A contact force in a quadratic potential

(a) A particle on the line has H = −d²/dx² − δ(x) + V with V = x²/2 (ħ²/2m = 1). Enclose its lowest energy E₀.
(b) As in (a), with V = x².
(c) As in (a), with V = 4x².

Bounds are rounded outwards (lower ones down, upper ones up). Gaps and percentages come from the rounded numbers as printed.

(a) The ground state is even, so work on x > 0. The energy is ∫(ψ′² + Vψ²) − (1/2)ψ(0)². Completing the square with any W gives ∫((ψ′ + Wψ)² + Uψ²), with U = V + W′ − W², plus a boundary term. The boundary term is (W(0) − 1/2)ψ(0)², so W(0) = 1/2 gives E₀ ≥ inf U.

For W = 1/2, U = x²/2 − 1/4, and
  U + 1/4 = x²/2 ≥ 0
so E₀ ≥ −1/4 = −0.25.

With W = 1/2 + ax, inf U is largest near a = 0.420. For W = 1/2 + 2x/5, U = x²/2 + 2/5 − (4x²/25 + 2x/5 + 1/4), and
  U − 11/340 = 17x²/50 − 2x/5 + 2/17 = (17/50)(x − 10/17)² ≥ 0
so E₀ ≥ 11/340 > 0.032.

Upper bound. In this form of the energy a trial state needs no condition at 0. Take ψ = (1 + x)φ with φ = e^(−3x/2), so that ψ′/φ = −3x/2 − 1/2. Averaging over the normalized φ², ⟨xⁿ⁺¹⟩/⟨xⁿ⟩ = (n + 1)/3, so ⟨x⟩ = 1/3, ⟨x²⟩ = 2/9, ⟨x³⟩ = 2/9 and ⟨x⁴⟩ = 8/27. Then
  norm = ⟨x² + 2x + 1⟩ = 2/9 + 2/3 + 1 = 17/9
  kinetic = ⟨9x²/4 + 3x/2 + 1/4⟩ = 1/2 + 1/2 + 1/4 = 5/4
  potential = ⟨x⁴/2 + x³ + x²/2⟩ = 4/27 + 2/9 + 1/9 = 13/27
Also ψ(0)²/∫φ² = 3, so E₀ ≤ (5/4 + 13/27 − 3/2)/(17/9) = 25/204 < 0.123.

So 0.032 ≤ E₀ ≤ 0.123, a gap of 26% of the height above the sum of min V and the bare contact level (0.355). Numerically (uncertified) E₀ ≈ 0.1053. On the same scale the lower bounds −0.250 and 0.032 miss it by 100% and 21%, and the upper by 5.0%.

(b) The boundary term is (W(0) − 1/2)ψ(0)², so W(0) = 1/2 gives E₀ ≥ inf U.

For W = 1/2, U = x² − 1/4, and
  U + 1/4 = x² ≥ 0
so E₀ ≥ −1/4 = −0.25.

With W = 1/2 + ax, inf U is largest near a = 0.654. For W = 1/2 + 2x/3, U = x² + 2/3 − (4x²/9 + 2x/3 + 1/4), and
  U − 13/60 = 5x²/9 − 2x/3 + 1/5 = (5/9)(x − 3/5)² ≥ 0
so E₀ ≥ 13/60 > 0.216.

Upper bound. Take ψ = (1 + 3x/2)φ with φ = e^(−7x/4), so that ψ′/φ = −21x/8 − 1/4. Averaging over the normalized φ², ⟨xⁿ⁺¹⟩/⟨xⁿ⟩ = 2(n + 1)/7, so ⟨x⟩ = 2/7, ⟨x²⟩ = 8/49, ⟨x³⟩ = 48/343 and ⟨x⁴⟩ = 384/2401. Then
  norm = ⟨9x²/4 + 3x + 1⟩ = 18/49 + 6/7 + 1 = 109/49
  kinetic = ⟨441x²/64 + 21x/16 + 1/16⟩ = 9/8 + 3/8 + 1/16 = 25/16
  potential = ⟨9x⁴/4 + 3x³ + x²⟩ = 864/2401 + 144/343 + 8/49 = 2264/2401
Also ψ(0)²/∫φ² = 7/2, so E₀ ≤ (25/16 + 2264/2401 − 7/4)/(109/49) = 29021/85456 < 0.340.

Take ψ = (1 + 2x + 2x²)φ with φ = e^(−5x/2), so that ψ′/φ = −5x² − x − 1/2. Averaging over the normalized φ², ⟨xⁿ⁺¹⟩/⟨xⁿ⟩ = (n + 1)/5, so ⟨x⟩ = 1/5, ⟨x²⟩ = 2/25, ⟨x³⟩ = 6/125, ⟨x⁴⟩ = 24/625, ⟨x⁵⟩ = 24/625 and ⟨x⁶⟩ = 144/3125. Then
  norm = ⟨4x⁴ + 8x³ + 8x² + 4x + 1⟩ = 96/625 + 48/125 + 16/25 + 4/5 + 1 = 1861/625
  kinetic = ⟨25x⁴ + 10x³ + 6x² + x + 1/4⟩ = 24/25 + 12/25 + 12/25 + 1/5 + 1/4 = 237/100
  potential = ⟨4x⁶ + 8x⁵ + 8x⁴ + 4x³ + x²⟩ = 576/3125 + 192/625 + 192/625 + 24/125 + 2/25 = 3346/3125
Also ψ(0)²/∫φ² = 5, so E₀ ≤ (237/100 + 3346/3125 − 5/2)/(1861/625) = 11759/37220 < 0.316.

So 0.216 ≤ E₀ ≤ 0.316, a gap of 18% of the height above the sum of min V and the bare contact level (0.561). Numerically (uncertified) E₀ ≈ 0.3112. On the same scale the lower bounds −0.250 and 0.216 miss it by 100% and 17%, and the upper bounds 0.340 and 0.316 by 5.1% and 0.86%.

(c) The boundary term is (W(0) − 1/2)ψ(0)², so W(0) = 1/2 gives E₀ ≥ inf U.

For W = 1/2, U = 4x² − 1/4, and
  U + 1/4 = 4x² ≥ 0
so E₀ ≥ −1/4 = −0.25.

With W = 1/2 + ax, inf U is largest near a = 1.50. For W = 1/2 + 3x/2, U = 4x² + 3/2 − (9x²/4 + 3x/2 + 1/4), and
  U − 13/14 = 7x²/4 − 3x/2 + 9/28 = (7/4)(x − 3/7)² ≥ 0
so E₀ ≥ 13/14 > 0.928.

Upper bound. Take ψ = (1 + 5x/2)φ with φ = e^(−5x/2), so that ψ′/φ = −25x/4. Averaging over the normalized φ², ⟨xⁿ⁺¹⟩/⟨xⁿ⟩ = (n + 1)/5, so ⟨x⟩ = 1/5, ⟨x²⟩ = 2/25, ⟨x³⟩ = 6/125 and ⟨x⁴⟩ = 24/625. Then
  norm = ⟨25x²/4 + 5x + 1⟩ = 1/2 + 1 + 1 = 5/2
  kinetic = ⟨625x²/16⟩ = 25/8
  potential = ⟨25x⁴ + 20x³ + 4x²⟩ = 24/25 + 24/25 + 8/25 = 56/25
Also ψ(0)²/∫φ² = 5, so E₀ ≤ (25/8 + 56/25 − 5/2)/(5/2) = 573/500 = 1.146.

Take ψ = (1 + 11x/4 + 21x²/4)φ with φ = e^(−7x/2), so that ψ′/φ = −147x²/8 + 7x/8 − 3/4. Averaging over the normalized φ², ⟨xⁿ⁺¹⟩/⟨xⁿ⟩ = (n + 1)/7, so ⟨x⟩ = 1/7, ⟨x²⟩ = 2/49, ⟨x³⟩ = 6/343, ⟨x⁴⟩ = 24/2401, ⟨x⁵⟩ = 120/16807 and ⟨x⁶⟩ = 720/117649. Then
  norm = ⟨441x⁴/16 + 231x³/8 + 289x²/16 + 11x/2 + 1⟩ = 27/98 + 99/196 + 289/392 + 11/14 + 1 = 185/56
  kinetic = ⟨21609x⁴/64 − 1029x³/32 + 1813x²/64 − 21x/16 + 9/16⟩ = 27/8 − 9/16 + 37/32 − 3/16 + 9/16 = 139/32
  potential = ⟨441x⁶/4 + 231x⁵/2 + 289x⁴/4 + 22x³ + 4x²⟩ = 1620/2401 + 1980/2401 + 1734/2401 + 132/343 + 8/49 = 950/343
Also ψ(0)²/∫φ² = 7, so E₀ ≤ (139/32 + 950/343 − 7/2)/(185/56) = 39661/36260 < 1.094.

So 0.928 ≤ E₀ ≤ 1.094, a gap of 12% of the height above the sum of min V and the bare contact level (1.33). Numerically (uncertified) E₀ ≈ 1.0817. On the same scale the lower bounds −0.250 and 0.928 miss it by 100% and 12%, and the upper bounds 1.146 and 1.094 by 4.8% and 0.92%.